Traces of powers of H for a compass model in a field on an open chain of three sites

Each site has a spin ½ with Pauli matrices X, Y, Z, and a string is a product of these. From symmetries and four moments of the spectrum, bound the lowest eigenvalue E₀ of
  (a) H = Z₁Z₂ + X₂X₃ − Y₁ − Y₂ − Y₃
  (b) H = −4X₁X₂ − 2Z₂Z₃ − 2X₁ − X₂ − X₃
  (c) H = 2X₁X₂ + 2Z₂Z₃ − Z₁ − Z₂ − Z₃

Bounds are rounded outwards (lower ones down, upper ones up). Percentages come from the rounded numbers as printed.

(a) Let τ be the trace divided by 8, which picks out the constant term. Then τ(H) = 0 and τ(H²) = 1 + 1 + 1 + 1 + 1 = 5. The commuting pairs give
  2(Z₁Z₂)(−Y₃) = −2Z₁Z₂Y₃
  2(X₂X₃)(−Y₁) = −2Y₁X₂X₃
  2(−Y₁)(−Y₂) = 2Y₁Y₂
  2(−Y₁)(−Y₃) = 2Y₁Y₃
  2(−Y₂)(−Y₃) = 2Y₂Y₃
so H² = 5 − 2Z₁Z₂Y₃ − 2Y₁X₂X₃ + 2Y₁Y₂ + 2Y₁Y₃ + 2Y₂Y₃. Pairing equal strings, τ(H³) = 0 and τ(H⁴) = 5² + 2² + 2² + 2² + 2² + 2² = 45.

By Samuelson's inequality, a value taken by a fraction w of a list is within √(variance·(1/w − 1)) of its mean. With w = 1/8, E₀ ≥ −√(5·7) = −√35 ≥ −5.9161.

The string X₁Z₂X₃ anticommutes with every term, so −E₀ is a level of equal multiplicity, and E₀² fills at least 1/4 of the spectrum of H². For H², the variance is τ(H⁴) − τ(H²)². Here the mean is 5 and the variance is 45 − 25 = 20. So E₀² ≤ 5 + √(20·3) = 5 + 2√15, and E₀ ≥ −3.5702.

The best mixed state proportional to (H − b)² has as its energy the lower root of τ(H²)x² − τ(H³)x − τ(H²)². From 5x² − 25 = 0, E₀ ≤ −√5 ≤ −2.2360. To do better, take the state (unnormalized, with Z = 1 on ↑):
  2|↑↑↑⟩ + i|↑↑↓⟩ + 2i|↑↓↑⟩ − 3|↑↓↓⟩ + 3i|↓↑↑⟩ − 2|↓↑↓⟩ − |↓↓↑⟩ − 2i|↓↓↓⟩ on sites 1, 2 and 3, with ⟨Y₁⟩ = ⟨Y₃⟩ = 8/9, ⟨Y₂⟩ = 7/9, ⟨Z₁Z₂⟩ = ⟨X₂X₃⟩ = −4/9
This gives ⟨H⟩ = −4/9 − 4/9 − 8/9 − 7/9 − 8/9 = −31/9 ≤ −3.4444.

Hence −3.5702 ≤ E₀ ≤ −3.4444, a gap of 3.7% of the trial energy's depth below the spectrum's mean (at 0). Numerically (uncertified) E₀ ≈ −3.4495, so the lower bound has 96% of the slack.

(b) Here τ(H²) = 16 + 4 + 4 + 1 + 1 = 26. The commuting pairs give
  2(−4X₁X₂)(−2X₁) = 16X₂
  2(−4X₁X₂)(−X₂) = 8X₁
  2(−4X₁X₂)(−X₃) = 8X₁X₂X₃
  2(−2Z₂Z₃)(−2X₁) = 8X₁Z₂Z₃
  2(−2X₁)(−X₂) = 4X₁X₂
  2(−2X₁)(−X₃) = 4X₁X₃
  2(−X₂)(−X₃) = 2X₂X₃
so H² = 26 + 16X₂ + 8X₁ + 8X₁X₂X₃ + 8X₁Z₂Z₃ + 4X₁X₂ + 4X₁X₃ + 2X₂X₃. Pairing equal strings, τ(H³) = −4·4 − 2·8 − 16 = −48 and τ(H⁴) = 26² + 16² + 8² + 8² + 8² + 4² + 4² + 2² = 1160.

With w = 1/8, E₀ ≥ −√(26·7) = −√182 ≥ −13.4908.

The same inequality holds for the spectrum of (H − 1)². For (H − a)², the mean is τ(H²) + a² and the variance is τ(H⁴) − τ(H²)² − 4aτ(H³) + 4a²τ(H²). Here the mean is 26 + 1 = 27 and the variance is 1160 − 676 + 192 + 104 = 780. So (E₀ − 1)² ≤ 27 + √(780·7) = 27 + 2√1365, and E₀ ≥ −9.0445.

From 26x² + 48x − 676 = 0, E₀ ≤ −6.1049. To do better, take the state:
  4|↑↑↑⟩ + 3|↑↑↓⟩ + 3|↑↓↑⟩ + 4|↑↓↓⟩ + 4|↓↑↑⟩ + 3|↓↑↓⟩ + 3|↓↓↑⟩ + 4|↓↓↓⟩ on sites 1, 2 and 3, with ⟨X₁⟩ = 1, ⟨X₂⟩ = ⟨X₃⟩ = ⟨X₁X₂⟩ = 24/25, ⟨Z₂Z₃⟩ = 7/25
This gives ⟨H⟩ = −4·(24/25) − 2·(7/25) − 2 − 24/25 − 24/25 = −8.32.

Hence −9.0445 ≤ E₀ ≤ −8.32, a gap of 8.7% of the trial energy's depth below the spectrum's mean (at 0). Numerically E₀ ≈ −8.3246, so the lower bound has over 99% of the slack.

(c) Here τ(H²) = 4 + 4 + 1 + 1 + 1 = 11. The commuting pairs give
  2(2X₁X₂)(−Z₃) = −4X₁X₂Z₃
  2(2Z₂Z₃)(−Z₁) = −4Z₁Z₂Z₃
  2(2Z₂Z₃)(−Z₂) = −4Z₃
  2(2Z₂Z₃)(−Z₃) = −4Z₂
  2(−Z₁)(−Z₂) = 2Z₁Z₂
  2(−Z₁)(−Z₃) = 2Z₁Z₃
  2(−Z₂)(−Z₃) = 2Z₂Z₃
so H² = 11 − 4X₁X₂Z₃ − 4Z₁Z₂Z₃ − 4Z₃ − 4Z₂ + 2Z₁Z₂ + 2Z₁Z₃ + 2Z₂Z₃. Pairing equal strings, τ(H³) = 2·2 + 4 + 4 = 12 and τ(H⁴) = 11² + 4² + 4² + 4² + 4² + 2² + 2² + 2² = 197.

With w = 1/8, E₀ ≥ −√(11·7) = −√77 ≥ −8.7750.

The same inequality holds for the spectrum of (H − 3/2)². Here the mean is 11 + 9/4 = 53/4 and the variance is 197 − 121 − 72 + 99 = 103. So (E₀ − 3/2)² ≤ 53/4 + √(103·7) = 53/4 + √721, and E₀ ≥ −4.8326.

From 11x² − 12x − 121 = 0, E₀ ≤ −2.8157. To do better, take the state:
  5|↑↓↑⟩ − 2|↓↑↑⟩ on sites 1, 2 and 3, with ⟨Z₁⟩ = 21/29, ⟨Z₂⟩ = ⟨Z₂Z₃⟩ = −21/29, ⟨Z₃⟩ = 1, ⟨X₁X₂⟩ = −20/29
This gives ⟨H⟩ = 2·(−20/29) + 2·(−21/29) − 21/29 + 21/29 − 1 = −111/29 ≤ −3.8275.

Hence −4.8326 ≤ E₀ ≤ −3.8275, a gap of 26% of the trial energy's depth below the spectrum's mean (at 0). Numerically E₀ ≈ −3.8284, so the lower bound has over 99% of the slack.